Boundary terms in a cluster bound for the t–J model on a chain with triangles and four sites per cell at n = 3/4

Spin-½ electrons move on an infinite one-dimensional lattice with sites A, B, C and D in each cell, and the operators c are projected so that no site is doubly occupied. Each cell's bonds, with the far end's cell offset in brackets, are of five types:
  α: A–D
  β: B–C
  γ: B–D
  δ: C–D
  ζ: C–D(1)
Coordination numbers are 1 for A, 2 for B, 3 for C, and 4 for D.

  H = Σ_bonds [−t T_ij + J(S_i·S_j − (1/4) n_i n_j)],

with T_ij = Σ_σ (c†_iσ c_jσ + h.c.), n_i = n_i↑ + n_i↓ and S_i the spin at i. Here t = 1 and J = 0.4. There are n = 3/4 electrons per site, or 3 per cell, and e is the ground-state energy per site.

Take the clusters I = C0 B1 C1 D1 D2 and II = A0 C0 D0 A1 D1, with sites numbered 1 to 5 in that order. Sites are named by position, so B1 is site B of cell 1. Which equalities between the means of equivalent operators raise their lower bound on e most, starting from equal weights?

Bounds are rounded outwards (lower ones down, upper ones up). Gaps and percentages come from the printed numbers.

Averaging a ground state over the lattice's symmetries keeps its energy and gives equivalent terms equal means. So if a cluster operator h has the same total coefficient, for each type of term, as one cell of H − μ Σ n_i, then 4e − 3μ = ⟨h⟩, which is at least the lowest level λ of h over all sectors of particle number and Sᶻ. Each bound has its own best μ, and a cluster's means refer to a mixture of the lowest states of h with the right density. Cluster I has the bonds β 23, γ 24, δ 34, ζ 14 35. Cluster II has the bonds α 13 45, δ 23, ζ 25. Equal weights on all their symmetric copies give
  h on I = −(T_23 + T_24) − 0.5 T_34 − (1/3)(T_14 + T_35) + 0.4(S_2·S_3 + S_2·S_4) − 0.1(n_2 n_3 + n_2 n_4) + 0.2 S_3·S_4 − 0.05 n_3 n_4 + (2/15)(S_1·S_4 + S_3·S_5) − (1/30)(n_1 n_4 + n_3 n_5) − μ[n_2 + (1/3)(n_1 + n_3) + 0.25(n_4 + n_5)],
  h on II = −0.5(T_13 + T_23 + T_45) − (1/3) T_25 + 0.2(S_1·S_3 + S_2·S_3 + S_4·S_5) − 0.05(n_1 n_3 + n_2 n_3 + n_4 n_5) + (2/15) S_2·S_5 − (1/30) n_2 n_5 − μ[0.5(n_1 + n_4) + (1/3) n_2 + 0.25(n_3 + n_5)],
and, adding the two λ, e ≥ −0.8363 at μ ≈ 0.77. The largest sector has 30 states. Some of the means that should agree are (uncertified)
  S_3·S_4 in I −0.201, S_2·S_3 in II −0.143;
  n_3 n_4 in I 0.326, n_2 n_3 in II 0.281;
  T_14 in I 0.173, T_35 in I 0.170, T_25 in II 0.451;
  S_1·S_4 in I −0.061, S_3·S_5 in I −0.063, S_2·S_5 in II −0.104;
  n_1 n_4 in I 0.630, n_3 n_5 in I 0.651, n_2 n_5 in II 0.377;
  n_1 in I 0.978, n_3 in I 0.674, n_2 in II 0.670;
  n_4 in I 0.652, n_5 in I 0.978, n_3 in II 0.583, n_5 in II 0.637;
  T_13 in II 0.564, T_45 in II 0.540;
  S_1·S_3 in II −0.272, S_4·S_5 in II −0.296;
  n_1 n_3 in II 0.388, n_4 n_5 in II 0.431.

Upper bounds come from trial states. Uncorrelated sites, filled at random, have energy −9/128. A Fermi sea with one fixed spin direction on each site in a doubled cell (a net spin of 0.25 per site, densities that differ by up to 0.25 on equivalent sites) gives e ≤ −0.4903. Matrix-product states of bond dimension 16 and 40 give e ≤ −0.7149 and −0.7150. A gap is the distance from a lower bound to −0.7150, relative to the energy −9/128 + 0.7150 ≈ 0.6447 gained over the uncorrelated sites.

If operators F and G are equivalent in the lattice, a multiple of F − G may be added to h, and the best one forces ⟨F⟩ = ⟨G⟩. We write S_ij = ½ c†_i σ c_j + h.c. (σ being the Pauli matrices). For the five types of operator whose means disagree most, among simple ones on up to three orbitals, imposing just the most violated relation gives
  n_5 in I − n_3 in II, with mean 0.395: e ≥ −0.8250;
  n_1 in I − n_2 in II, with mean 0.308: e ≥ −0.8227;
  T_25 in II − T_35 in I, with mean 0.281: e ≥ −0.8306;
  n_3 n_5 in I − n_2 n_5 in II, with mean 0.274: e ≥ −0.8291;
  n_4 n_5 in I − n_3 n_5 in II, with mean 0.270: e ≥ −0.8280.
Each step below makes such trials and keeps the best, reoptimizing all coefficients. An arrow is a translation, and ~ another symmetry.
step | F | G | their sites | ⟨F⟩, ⟨G⟩ before | both after | lower bound | its rise as a share of the starting gap
1 | n_1 in I | n_2 in II | C0 → C0 | 0.978, 0.670 | 0.756 | −0.8227 | 11%
2 | n_5 in I | n_3 in II | D2 → D0 | 0.946, 0.607 | 0.723 | −0.8174 | 4.4%
3 | S_3·S_45 in I | S_2·S_35 in II | C1 D1 D2 → C0 D0 D1 | −0.093, −0.248 | −0.134 | −0.8081 | 7.7%
4 | T_45 in I | T_35 in II | D1 D2 → D0 D1 | 0.069, −0.219 | −0.068 | −0.8052 | 2.4%
5 | n_2 n_3 in II | n_3 n_4 in I | C0 D0 → C1 D1 | 0.588, 0.322 | 0.331 | −0.8029 | 1.9%
6 | n_5 in II | n_4 in I | D1 → D1 | 0.934, 0.621 | 0.682 | −0.7970 | 4.9%
7 | S_4·S_35 in I | S_3·S_25 in II | D1 C1 D2 → D0 C0 D1 | 0.014, −0.058 | −0.0004 | −0.7952 | 1.5%
8 | n_4 S_3·S_5 in I | n_3 S_2·S_5 in II | D1 C1 D2 → D0 C0 D1 | −0.018, −0.071 | −0.038 | −0.7934 | 1.5%
9 | T_25 in II | T_14 in I | C0 D1 → C0 D1 | 0.488, 0.371 | 0.407 | −0.7924 | 0.8%

Steps 3, 4, 7 and 8 bring in operators that h did not contain. Rounded to three decimals, the final certificate, at μ = 1.219, adds to h
  0.339(n_1 in I − n_2 in II) + 0.311(n_5 in I − n_3 in II) + 0.287(S_3·S_45 in I − S_2·S_35 in II) + 0.151(T_45 in I − T_35 in II) + 0.192(n_2 n_3 in II − n_3 n_4 in I) + 0.178(n_5 in II − n_4 in I) + 0.309(S_4·S_35 in I − S_3·S_25 in II) + 0.181(n_4 S_3·S_5 in I − n_3 S_2·S_5 in II) + 0.067(T_25 in II − T_14 in I).
With 0, 1, 2, … electrons the lowest levels are about 0.00, −2.52, −3.63, −3.775, −3.775, −3.25 on I; 0.00, −1.43, −2.34, −3.052, −3.052, −3.050 on II. The proved minima give e ≥ [−3.7747 − 3.0521 + 1.219 × 3]/4 ≥ −0.7925. A separate certificate, not shown, has less rounded coefficients, and its own minima over all particle numbers give −0.7924.

Optimizing the weights of H's terms imposes 18 relations and gives −0.7916. Whole families add to that:
family | more relations | lower bound | share of that gap closed
+ S_k·S_ij | 3 | −0.7897 | 2.5%
+ n_k S_i·S_j | 3 | −0.7898 | 2.3%
+ n_k T_ij | 3 | −0.7911 | 0.7%
+ the families on up to two orbitals together | 3 | −0.7915 | 0.1%
+ the families on up to three orbitals together | 13 | −0.7891 | 3.3%
The single families' largest mismatches at the optimized weights are S_4·S_35 in I 0.027 against S_3·S_25 in II −0.032; n_5 S_2·S_3 in II −0.087 against n_5 S_3·S_4 in I −0.113; n_2 T_35 in II −0.143 against n_3 T_45 in I −0.190.
The families T_ij, n_i n_j, S_i·S_j and n_k n_i n_j, with four relations in all, gain next to nothing alone and have no row. The last row took 0.2 s from a warm start, and the nine chosen relations reach 93% of its gain over their starting point.

The gap 0.0741 of the best bound splits among the terms of H by the difference of their uncertified means:
term | coefficient per site | mean in the bound | in the best trial state | part of the gap
T_ij on α bonds | −0.25 | 0.4318 | 0.3437 | 0.022
S_i·S_j on α bonds | 0.1 | −0.3812 | −0.0704 | 0.031
T_ij on β bonds | −0.25 | 0.4994 | 0.5172 | −0.004
S_i·S_j on β bonds | 0.1 | −0.2991 | −0.3281 | −0.003
T_ij on γ bonds | −0.25 | 0.5407 | 0.5859 | −0.011
S_i·S_j on γ bonds | 0.1 | −0.2835 | −0.1918 | 0.009
n_i n_j on γ bonds | −0.025 | 0.4402 | 0.3839 | 0.001
T_ij on δ bonds | −0.25 | 0.5827 | 0.5711 | 0.003
S_i·S_j on δ bonds | 0.1 | −0.1327 | −0.1717 | −0.004
T_ij on ζ bonds | −0.25 | 0.4184 | 0.3033 | 0.029
S_i·S_j on ζ bonds | 0.1 | −0.0445 | −0.0328 | 0.001
Four smaller terms, not listed, make up 0.00001.

Result: −0.7891 ≤ e ≤ −0.7150, a gap of 11%. The lower bound comes from adding the families on up to three orbitals together, by a separate certificate that is not shown. The best mean-field energy found, −0.4903, is too high by 0.2247 to 0.2988.